A ring of 21 squares around 2/5 of a flux quantum

· · · · · A ·
· B C D E F ·
· G ○ ○ ○ H I
J K ○ ○ L M N
O P Q R S T ·
· · · · · U ·

A flux f = 2/5 threads the hole ○, and the lettered unit squares are field-free, with Neumann walls. Bound the lowest eigenvalue λ₁ of the continuum magnetic Laplacian.

Bounds, including those on the difference between two levels, are rounded outwards (lower ones down, upper ones up). Gaps and that difference come from the printed bounds.

For an upper bound, let ψ have constant modulus, and let its phase change only across the strips from the hole to the outside: C, D, E, G, Q and R of length 1; HI, JK and LS of length 2; LMN of length 3. They cross at right angles in L, and add like resistors, to Σ1/length = 47/6, so λ₁ ≤ (4π/5)²/(21×47/6) ≤ 0.0384.

From below, split ψ into its means on the squares and a remainder, which costs at least π². That gives 1/λ₁ ≤ 1/a + 1/π², where a is the lowest level of the squares' graph Laplacian, with the phase 4π/5 on PQ. Less 0.0227, that matrix has these Gaussian pivots:

square | neighbours | diagonal | pivot
A | F | 0.9773 | 0.977
B | C G | 1.9773 | 1.977
C | B D | 1.9773 | 1.472
D | C E | 1.9773 | 1.298
E | D F | 1.9773 | 1.207
F | A E H | 2.9773 | 1.125
G | B K | 1.9773 | 1.106
H | F I M | 2.9773 | 2.054
I | H N | 1.9773 | 1.491
J | K O | 1.9773 | 1.977
K | G J P | 2.9773 | 1.547
L | M S | 1.9773 | 1.977
M | H L N T | 3.9773 | 2.817
N | I M | 1.9773 | 0.676
O | J P | 1.9773 | 1.304
P | K O Q | 2.9773 | 0.961
Q | P R | 1.9773 | 0.937
R | Q S | 1.9773 | 0.910
S | L R T | 2.9773 | 1.301
T | M S U | 2.9773 | 1.024
U | T | 0.9773 | 0.00027

All 21 are positive, so a > 0.0227 and λ₁ ≥ 0.0226. On Crouzeix–Raviart triangles of diameter h:

h | edges | Liu's bound | linear Ritz | gap/Ritz | time
1 | 144 | 0.0245 | 0.0295 | 17% | 10 ms
1/2 | 540 | 0.0258 | 0.0279 | 7.5% | 30 ms
1/4 | 2088 | 0.02642 | 0.02721 | 2.9% | 50 ms
1/8 | 8208 | 0.02664 | 0.02696 | 1.2% | 0.3 s

Given Liu's bound on a higher level, Lehmann–Goerisch with quartic elements encloses two.

f | graph bound | given | λ₁ | λ₂ | strips' bound
1/10 | 0.00149 | λ₃ ≥ 0.236 | 0.001775 to 0.001776 | 0.1263 to 0.1264 | 2π²/8225 ≤ 0.00240
1/5 | 0.00595 | λ₃ ≥ 0.259 | 0.007051 to 0.007052 | 0.1073 to 0.1074 | 8π²/8225 ≤ 0.00960
3/10 | 0.0131 | λ₃ ≥ 0.285 | 0.01563 to 0.01564 | 0.08611 to 0.08612 | 18π²/8225 ≤ 0.0216
2/5 | 0.0226 | λ₃ ≥ 0.307 | 0.02679 to 0.02681 | 0.06663 to 0.06664 | 32π²/8225 ≤ 0.0384
9/20 | 0.0273 | λ₃ ≥ 0.314 | 0.03232 to 0.03233 | 0.05896 to 0.05897 | 81π²/16450 ≤ 0.0486
1/2 | 0.0297 | λ₃ ≥ 0.316 | 0.03509 to 0.03510 | 0.05547 to 0.05548 | 2π²/329 ≤ 0.0600

At f = 1/2 they avoid crossing by 0.0203 to 0.0204, and the lower quartic state has these probabilities, in percent and uncertified:

   ·    ·    ·    ·    ·  5.8    ·
   · <0.1  0.4  1.7  3.8  5.9    ·
   ·  0.4    ○    ○    ○  7.2  7.9
 1.7  1.5    ○    ○  7.9  8.1  8.2
 2.1  2.5  4.0  6.0  7.6  8.4    ·
   ·    ·    ·    ·    ·  8.9    ·